A massless particle in the Morse potential in one dimension: local-energy bounds for a nonlocal operator

In the continuum in one dimension (ħ = c = 1), H = |p| + V(r), where |p| = √(−∇²), r = |x| and V = 20(5e^(−2r) − 2e^(−r)). Bound the lowest level E for even parity and odd parity. Gaps are relative to the binding energy.

Bounds are rounded outwards (lower ones down, upper ones up). Gaps come from the printed numbers.

Dividing out x turns the odd sector into the radial problem in D = 3 dimensions, and the even one has D = 1. The kernel of |p| is negative off the diagonal, so Barta's inequality survives: E ≥ inf L, with L = V + (|p|ψ)/ψ, for any positive ψ. Take ψ = z^h Q(z), with z = a²/(a² + r²), h = (D + 1)/2 and a polynomial Q. Since z^h is the Poisson kernel, |p| acts on it by a derivative in a, and further derivatives give |p|z^(h+j) = z^h Tⱼ(z)/a, with T₀ = 2hz − 1 and Tⱼ₊₁ = Tⱼ + [Tⱼ/2 − (1 − z)(hTⱼ + zTⱼ′)]/(h + j). For each number of terms, a is chosen anew and linear programs choose Q, which is rounded to integers, and interval arithmetic proves each infimum. The tables show L at a few radii, the Ritz upper bound from the same functions, and the gap between the two bounds.

For even parity, D = 1, and the recursion starts with T₀ = −1 + 2z, T₁ = −1/2 − 2z + 4z², T₂ = −3/8 − 3z/4 − 3z² + 6z³ and T₃ = −5/16 − z/2 − z² − 4z³ + 8z⁴.
- a = 3 and Q = 1 give L = V + (−1 + 2z)/3 ≥ −3.9, tightest at r ≈ 1.6. This ψ has ⟨|p|⟩ = 1/6 and ⟨V⟩ ≈ 6.0215.
- a = 1.5 and Q = 95 − 94z give L = V + (−96 + 756z − 752z²)/(3Q) ≥ −3.42, tightest at r ≈ 1.7.
- a = 1.2 and Q = 17 − 39z + 23z² give L = V + (−245 + 3790z − 9000z² + 5520z³)/(48Q) ≥ −3.27, tightest at r ≈ 1.7.
- a = 1.5 and Q = 1 + 39z − 90z² + 51z³ give L = V + (−43 − 544z + 6000z² − 11904z³ + 6528z⁴)/(24Q) ≥ −3.08, tightest at r ≈ 1.7.
- a = 2 and Q = 306 − 3199z + 12852z² − 22704z³ + 18148z⁴ − 5402z⁵ give L ≥ −2.78, tightest at r ≈ 1.6 and 3.2.
terms | L(0.4) | L(1) | L(2) | L(5) | L(10) | lower | upper | gap | lower bound's time
1 | 18.44 | −0.91 | −3.45 | −0.42 | −0.28 | −3.9 | 6.189 | 397% | 7 ms
2 | 16.02 | −0.44 | −3.15 | −0.41 | −0.29 | −3.42 | −1.680 | 69% | 0.1 s
3 | 14.19 | −1.27 | −3.00 | −0.35 | −0.25 | −3.27 | −1.933 | 53% | 0.2 s
4 | 13.78 | −1.05 | −2.91 | −0.88 | −1.20 | −3.08 | −2.367 | 28% | 0.3 s
6 | 10.45 | −2.23 | −2.61 | −0.27 | 0.05 | −2.78 | −2.492 | 11% | 5.8 s
With up to eight terms Ritz reaches −2.532, which leaves a gap of 9.8% of the binding energy, itself about 2.54.

For odd parity, D = 3, and the recursion starts with T₀ = −1 + 4z, T₁ = −1/4 − 2z + 6z², T₂ = −1/8 − z/2 − 3z² + 8z³ and T₃ = −5/64 − z/4 − 3z²/4 − 4z³ + 10z⁴.
- a = 2.5 and Q = 1 give L = V + (−2 + 8z)/5 ≥ −3.28, tightest at r ≈ 1.7. This ψ has ⟨|p|⟩ = 3/5 and ⟨V⟩ ≈ −1.3505.
- a = 1.5 and Q = 64 − 63z give L = V + (−193 + 1528z − 1512z²)/(6Q) ≥ −3.12, tightest at r ≈ 1.7.
- a = 1.2 and Q = 6 − 16z + 11z² give L = V + (−135 + 2020z − 5160z² + 3520z³)/(48Q) ≥ −2.93, tightest at r ≈ 1.7.
- a = 1.5 and Q = 1 + 30z − 76z² + 47z³ give L = V + (−171 − 1904z + 23856z² − 50944z³ + 30080z⁴)/(96Q) ≥ −2.8, tightest at r ≈ 1.7.
- a = 2.5 and Q = 1 + 198z − 1425z² + 3775z³ − 4158z⁴ + 1614z⁵ give L ≥ −2.56, tightest at r ≈ 1.7 and 2.9.
terms | L(0.4) | L(1) | L(2) | L(5) | L(10) | lower | upper | gap | lower bound's time
1 | 19.28 | −0.20 | −3.01 | −0.34 | −0.31 | −3.28 | −0.750 | 104% | 10 ms
2 | 15.41 | −0.04 | −2.93 | −0.48 | −0.43 | −3.12 | −1.988 | 47% | 0.2 s
3 | 20.96 | −2.07 | −2.73 | −0.43 | −0.39 | −2.93 | −2.149 | 32% | 0.3 s
4 | 20.61 | −1.73 | −2.67 | −0.94 | −1.30 | −2.8 | −2.337 | 19% | 0.3 s
6 | 19.62 | −2.21 | −2.48 | −0.06 | −0.28 | −2.56 | −2.414 | 6.0% | 1.5 s
With up to eight terms Ritz reaches −2.422, which leaves a gap of 5.7% of the binding energy, itself about 2.43.

These bounds don't separate even parity from odd parity.